Where Temple's bound loses for ¹Σg⁺, ³Σu⁺ and ¹Σu⁺ in O₂¹⁴⁺ at R = 0.25 bohr

Two electrons move in the continuum around fixed nuclei: O(1) and O(2) are a distance R apart, where R = 0.25. In atomic units Ĥ = h₁ + h₂ + 1/r₁₂, with h = −∇²/2 − 8/r_O(1) − 8/r_O(2). Energies omit the nuclear repulsion, 64/0.25 = 256. The point group is D∞h, of whose rotations about the z axis only multiples of 45° are used to sort the states. In each of the sectors ¹Σg⁺ (totally symmetric), ³Σu⁺ (transforming like z) and ¹Σu⁺, the levels are E₀ ≤ E₁ ≤ …, with each multiplet counted once. How is a trial function's residual spread over kinetic energy, and what does weighting it gain?

Bounds are rounded outwards (lower ones and ρ down, upper ones up), and gaps and percentages come from the printed numbers. Gaps, w and w·m are rounded up, and shares of ‖r‖² down.

Certified lower bounds on the levels of h include −70.571 (1σg), −42.724 (1σu), −23.096 (2σg), −16.347 (2σu), −15.090 (3σg) and −8.789 (3σu). Their sums bound the levels of Ĥ, as the repulsion is positive. Bazley's projection, 1/r₁₂ ≥ (Q r₁₂ Q)⁻¹ with Q spanned by the pairs of 37 orbitals, restores part of it:

sector | some low configurations without repulsion | Bazley's E₀ ≥ | Bazley's E₁ ≥
¹Σg⁺ | (1σg)² −141.142, 1σg 2σg −93.667, 1σg 3σg −85.661 | −136.327 | −91.346
³Σu⁺ | 1σg 1σu −113.295, 1σg 2σu −86.918, 1σg 3σu −79.360 | −110.180 | −85.297
¹Σu⁺ | 1σg 1σu −113.295, 1σg 2σu −86.918, 1σg 3σu −79.360 | −108.405 | −85.134

For a normalized ψ of K symmetrized correlated Gaussians, λ = ⟨Ĥ⟩ is an upper bound and r = (Ĥ − λ)ψ is the residual. If λ < ρ ≤ E₁, then (Ĥ − E₀)(Ĥ − ρ) ≥ 0, which gives Temple's E₀ ≥ λ − ‖r‖²/(ρ − λ). Even with half its kinetic energy, h is certified to stay above −104. So with T the electrons' kinetic energy and any s > 0, Ĥ + c ≥ (T + s)/2 for c = 208 + s/2. Dividing the product by Ĥ + c discounts the residual's short wavelengths, and gives the weighted bound E₀ ≥ λ − μ(ρ + c)/(ρ − λ) for a certified μ ≥ 2⟨r|(T + s)⁻¹|r⟩. Both norms are rounded up far enough to cover the rounding of λ.

Both norms come from m(t) = ⟨r|exp(−tT)|r⟩, in which kinetic energies above about 1/t are damped: ‖r‖² = m(0), and μ must be at least 2∫exp(−st)m(t)dt over t > 0. That integrand is convex, so trapezoids overestimate it, and any μ ≥ Σ w·m will do. The weight w is exp(−st) times the lengths of the intervals beside t, with 2/s for the unbounded one. Each sector's first table has m for several bases, and that sum for the largest, all rounded up. Its second compares some smaller bases' gaps with their error, estimated by the height δ of their λ above the best one.

¹Σg⁺ has ρ = −91.35, s = 50 and c = 233:

t | m, K = 8 | m, K = 32 | m, K = 128 | w | w·m
0 | 697 | 136 | 26.1 | 5.00×10⁻⁸ | 1.31×10⁻⁶
5×10⁻⁸ | not computed | not computed | 1.87 | 2.00×10⁻⁷ | 3.74×10⁻⁷
2×10⁻⁷ | not computed | not computed | 0.459 | 9.50×10⁻⁷ | 4.37×10⁻⁷
1×10⁻⁶ | not computed | 22.2 | 0.110 | 4.80×10⁻⁶ | 5.28×10⁻⁷
5×10⁻⁶ | not computed | 9.49 | 0.0304 | 1.90×10⁻⁵ | 5.78×10⁻⁷
2×10⁻⁵ | 145 | 3.46 | 0.0102 | 9.50×10⁻⁵ | 9.69×10⁻⁷
0.0001 | 63.7 | 0.843 | 0.00306 | 0.000478 | 1.47×10⁻⁶
0.0005 | 20.4 | 0.188 | 0.000760 | 0.00186 | 1.42×10⁻⁶
0.002 | 4.65 | 0.0470 | 0.000159 | 0.00860 | 1.37×10⁻⁶
0.01 | 0.608 | 0.00524 | 1.32×10⁻⁵ | 0.0292 | 3.86×10⁻⁷

The sum is at most 8.85×10⁻⁶. With μ = 8.85×10⁻⁶ and λ = −135.9528244 the gap is 8.85×10⁻⁶·141.65/44.6028244 ≤ 0.0000282, against Temple's 26.1/44.6028244 ≤ 0.586. So E₀ ∈ [−135.9528526, −135.9528244].

K | λ | δ | ‖r‖² | μ | Temple gap/δ | weighted gap/δ
2 | −134.422 | 1.53 | 2560 | 3.15 | 39 | 6.8
4 | −135.568 | 0.385 | 1740 | 0.888 | 102 | 7.4
8 | −135.890 | 0.0628 | 697 | 0.155 | 249 | 7.8
16 | −135.9435 | 0.00932 | 477 | 0.0251 | 1148 | 8.6
32 | −135.95208 | 0.000744 | 136 | 0.00207 | 4098 | 8.8

³Σu⁺ has ρ = −85.3, s = 50 and c = 233:

t | m, K = 8 | m, K = 32 | m, K = 128 | w | w·m
0 | 1030 | 200 | 25.4 | 5.00×10⁻⁸ | 1.27×10⁻⁶
5×10⁻⁸ | not computed | not computed | 2.07 | 2.00×10⁻⁷ | 4.14×10⁻⁷
2×10⁻⁷ | not computed | not computed | 0.531 | 9.50×10⁻⁷ | 5.05×10⁻⁷
1×10⁻⁶ | not computed | 47.3 | 0.142 | 4.80×10⁻⁶ | 6.82×10⁻⁷
5×10⁻⁶ | not computed | 12.8 | 0.0514 | 1.90×10⁻⁵ | 9.77×10⁻⁷
2×10⁻⁵ | 334 | 3.69 | 0.0222 | 9.50×10⁻⁵ | 2.11×10⁻⁶
0.0001 | 104 | 1.03 | 0.00840 | 0.000478 | 4.02×10⁻⁶
0.0005 | 28.2 | 0.279 | 0.00283 | 0.00186 | 5.27×10⁻⁶
0.002 | 7.69 | 0.0630 | 0.000697 | 0.00860 | 6.00×10⁻⁶
0.01 | 1.11 | 0.00737 | 5.76×10⁻⁵ | 0.0292 | 1.69×10⁻⁶

The sum is at most 2.30×10⁻⁵. With μ = 2.30×10⁻⁵ and λ = −110.114891 the gap is 2.30×10⁻⁵·147.7/24.814891 ≤ 0.000137, against Temple's 25.4/24.814891 ≤ 1.03. So E₀ ∈ [−110.115028, −110.114891].

K | λ | δ | ‖r‖² | μ | Temple gap/δ | weighted gap/δ
2 | −108.009 | 2.11 | 2840 | 3.97 | 59 | 12
4 | −109.442 | 0.673 | 1900 | 1.38 | 117 | 13
8 | −110.000 | 0.115 | 1030 | 0.255 | 363 | 13
16 | −110.099 | 0.0159 | 476 | 0.0368 | 1207 | 14
32 | −110.1138 | 0.00109 | 200 | 0.00280 | 7395 | 15

¹Σu⁺ has ρ = −85.14, s = 50 and c = 233:

t | m, K = 8 | m, K = 32 | m, K = 128 | w | w·m
0 | 1010 | 193 | 29.8 | 2.00×10⁻⁷ | 5.96×10⁻⁶
2×10⁻⁷ | not computed | not computed | 1.01 | 1.00×10⁻⁶ | 1.01×10⁻⁶
1×10⁻⁶ | not computed | 52.9 | 0.334 | 4.80×10⁻⁶ | 1.61×10⁻⁶
5×10⁻⁶ | not computed | 20.1 | 0.109 | 1.90×10⁻⁵ | 2.08×10⁻⁶
2×10⁻⁵ | 345 | 7.08 | 0.0438 | 9.50×10⁻⁵ | 4.17×10⁻⁶
0.0001 | 113 | 2.14 | 0.0167 | 0.000478 | 7.99×10⁻⁶
0.0005 | 31.6 | 0.519 | 0.00469 | 0.00186 | 8.73×10⁻⁶
0.002 | 9.10 | 0.121 | 0.00102 | 0.00860 | 8.78×10⁻⁶
0.01 | 1.25 | 0.0126 | 9.93×10⁻⁵ | 0.0292 | 2.90×10⁻⁶

The sum is at most 4.33×10⁻⁵. With μ = 4.33×10⁻⁵ and λ = −107.914894 the gap is 4.33×10⁻⁵·147.86/22.774894 ≤ 0.000282, against Temple's 29.8/22.774894 ≤ 1.31. So E₀ ∈ [−107.915176, −107.914894].

K | λ | δ | ‖r‖² | μ | Temple gap/δ | weighted gap/δ
2 | −105.696 | 2.22 | 2720 | 4.06 | 60 | 13
4 | −107.227 | 0.688 | 1830 | 1.39 | 120 | 14
8 | −107.785 | 0.130 | 1010 | 0.282 | 343 | 14
16 | −107.893 | 0.0219 | 534 | 0.0492 | 1072 | 15
32 | −107.9129 | 0.00199 | 193 | 0.00490 | 4259 | 16

At most 2.72 m(t) of ‖r‖² can lie at kinetic energies T < 1/t, so the rest lies higher. That share is shown for the largest basis, using a lower bound on its ‖r‖². The table also gives the factors by which the error and the two norms fall as K grows, and the enclosure's width relative to the ionization energy (the ion's ground energy, from a separate trial function, less this level's upper bound: −70.569 + 135.952 = 65.383 for ¹Σg⁺, −70.569 + 110.114 = 39.545 for ³Σu⁺, −70.569 + 107.914 = 37.345 for ¹Σu⁺).

sector | share of ‖r‖² | K | δ falls by | μ by | ‖r‖² by | width | seconds for the largest basis
¹Σg⁺ | 1 − 2.72·1.87/25.9 ≥ 80% at T > 20000000 | 8 → 32 | 84 | 75 | 5.1 | 0.000043% | 11
³Σu⁺ | 1 − 2.72·2.07/25.3 ≥ 77% at T > 20000000 | 8 → 32 | 106 | 91 | 5.2 | 0.00035% | 10
¹Σu⁺ | 1 − 2.72·1.01/29.7 ≥ 90% at T > 5000000 | 8 → 32 | 65 | 58 | 5.2 | 0.00076% | 11